Cutting a C₁₂H₁₂ anion with one hexagon into fragments: lower bounds in the Hubbard model

The neutral parent is C₁₂H₁₂, with the SMILES [CH2]c1cc(C=C)cc([CH2])c1C=C. Its 12 carbons, numbered in that order, have one π orbital each, and the 12 bonds are 1–2–3–4–5–6, 7–8–9, 10–11–12, 2–10, 4–7 and 8–10. The Hamiltonian is H = −t Σ hᵢⱼ + U Σ nᵢ↑nᵢ↓, where hᵢⱼ = Σσ (c†ᵢσ cⱼσ + h.c.) hops along a bond. Here t = 1 and U = 3, so energies are in units of t.

We bound E₀, the lowest energy of this finite lattice model with 13 π electrons, using interacting pieces of at most six atoms.

Bounds are rounded outwards (lower ones down, upper ones up). Gaps and percentages come from the printed numbers.

From above, the best determinant found gives −4.718 and a Lanczos vector of spin 1/2 over 731,808 determinants gives E₀ ≤ −5.939, with a hopping energy of −12.6. For a lower bound, put xᵢ = nᵢ − 1 and qᵢ = xᵢ²/2. Since Σxᵢ = 1, the on-site terms equal 3Σqᵢ + 1.5, and any multiple μ(Σxᵢ − 1) can be subtracted. If H is cut into pieces, E₀ is at least the sum of their lowest eigenvalues, each taken over all electron numbers N and spins S (Anderson's bound).

Start with the stars (an atom and its neighbours). A piece that lies inside a larger one is dropped. Each term is shared equally among those of the eight pieces that contain it. Here μ = 0.6, which leaves a constant of 2.1. Like pieces share a row.

piece | how many | N, S | energy ≥
−h₁₂ − 0.5(h₂₃ + h₂,₁₀) + 3q₁ + q₂ + q₃ + 0.75q₁₀ − 0.6x₁ − 0.2(x₂ + x₃) − 0.15x₁₀ | 2 | 4, 1 | −1.633
−0.5(h₂₃ + h₃₄) + q₂ + q₃ + 0.75q₄ − 0.2(x₂ + x₃) − 0.15x₄ | 2 | 3, 1/2 | −0.940
−0.5(h₂,₁₀ + h₈,₁₀ + h₁₀,₁₁) + q₂ + q₈ + 0.75q₁₀ + 1.5q₁₁ − 0.2(x₂ + x₈) − 0.15x₁₀ − 0.3x₁₁ | 2 | 4, 1 | −1.180
−0.5h₄₅ − h₅₆ + 0.75q₄ + 1.5q₅ + 3q₆ − 0.15x₄ − 0.3x₅ − 0.6x₆ | 2 | 3, 1/2 | −1.362

So E₀ ≥ 2.1 − 2×1.633 − 2×0.940 − 2×1.180 − 2×1.362 = −8.130. The pieces' ground states disagree: ⟨h₂₃⟩ is 0.78 in {1, 2, 3, 10} but 1.25 in {2, 3, 4} (the symmetry-averaged trial state has 0.96), and ⟨q₄⟩ is 0.059 in {4, 5, 6} but 0.191 in {3, 4, 5, 7} (the trial state has 0.179). Moving a little of a term to the piece where it contributes the higher energy raises the sum.

The next table tunes the shares, then adds a free-electron piece that spans the whole graph (its minimum is −Σ|one-electron levels|), and then lets overlapping pieces trade terms Sᵢ·Sⱼ, xᵢxⱼ and longer hops that cancel in the sum. Each entry has its own tuned μ. A linking piece is a bond that those rings miss, with its neighbours if that makes at most six.

pieces | how many | atoms in each | equal | tuned | free piece | trades | gap/hopping energy | seconds
bonds | 12 | 2 | −13.91 | −13.78 | −9.32 | −9.32 | 27% | 1
stars | 8 | 3–4 | −7.96 | −7.03 | −7.03 | −6.98 | 8.3% | 2.4
connected triples | 16 | 3 | −9.35 | −8.59 | −7.98 | −7.87 | 15% | 2.1
hexagons with linking pieces | 5 | 4–6 | −7.46 | −6.80 | −6.80 | −6.60 | 5.2% | 8.6
connected sets of four | 24 | 4 | −9.32 | −7.02 | −7.02 | −6.85 | 7.2% | 6.5
bonds with all their neighbours | 8 | 5–6 | −8.07 | −6.70 | −6.70 | −6.55 | 4.8% | 9.0

For the bonds with all their neighbours, the three steps remove 64%, 0% and 7% of the equal shares' gap.

Here is a whole certificate on the bonds with all their neighbours, with the shares from the column “tuned” rounded. Here μ = 0.75, which leaves a constant of 2.25. Two pieces are left with no terms. Copies are images under the symmetry (1↔9, 2↔8, 3↔7). A piece's slack is its mean in the symmetry-averaged trial state less its bound.

piece | copies | N, S | energy ≥ | slack
−0.85(h₁₂ + h₂₃) − 0.55h₂,₁₀ − 0.2h₃₄ + 2.45q₁ + 2.35q₂ + 1.75q₃ + 0.15q₄ + 0.35q₁₀ − 0.6x₁ − 0.55x₂ − 0.45x₃ − 0.1(x₄ + x₁₀) | 2 | 5, 1/2 | −1.780 | 0.164
−0.15(h₁₂ + h₂₃ + h₂,₁₀) − 0.05(h₈,₁₀ + h₁₀,₁₁) + 0.55q₁ + 0.5q₂ + 0.15q₃ + 0.3q₁₀ + 0.05q₁₁ − 0.15(x₁ + x₂) − 0.05x₃ − 0.1x₁₀ | 2 | 6, 0 | −0.407 | 0.060
−0.25(h₂,₁₀ + h₈,₁₀) − 0.9h₁₀,₁₁ − h₁₁,₁₂ + 0.15(q₂ + q₈) + 1.7q₁₀ + 2.9q₁₁ + 3q₁₂ − 0.05(x₂ + x₈) − 0.35x₁₀ − 0.75(x₁₁ + x₁₂) | 1 | 6, 0 | −1.866 | 0.201
−0.8(h₃₄ + h₄₇) − (h₄₅ + h₅₆) + 1.1(q₃ + q₇) + 2.7q₄ + 3(q₅ + q₆) − 0.25(x₃ + x₇) − 0.55x₄ − 0.75(x₅ + x₆) | 1 | 5, 1/2 | −2.756 | 0.158

So E₀ ≥ 2.25 − 2×1.780 − 2×0.407 − 1.866 − 2.756 = −6.746. The slacks of all copies add up to 0.807, which is this certificate's gap, and 41% of that lies in the piece on {1, 2, 3, 4, 10} and its image. The best entry in the table of all the cuts gives −6.55 ≤ E₀ ≤ −5.939.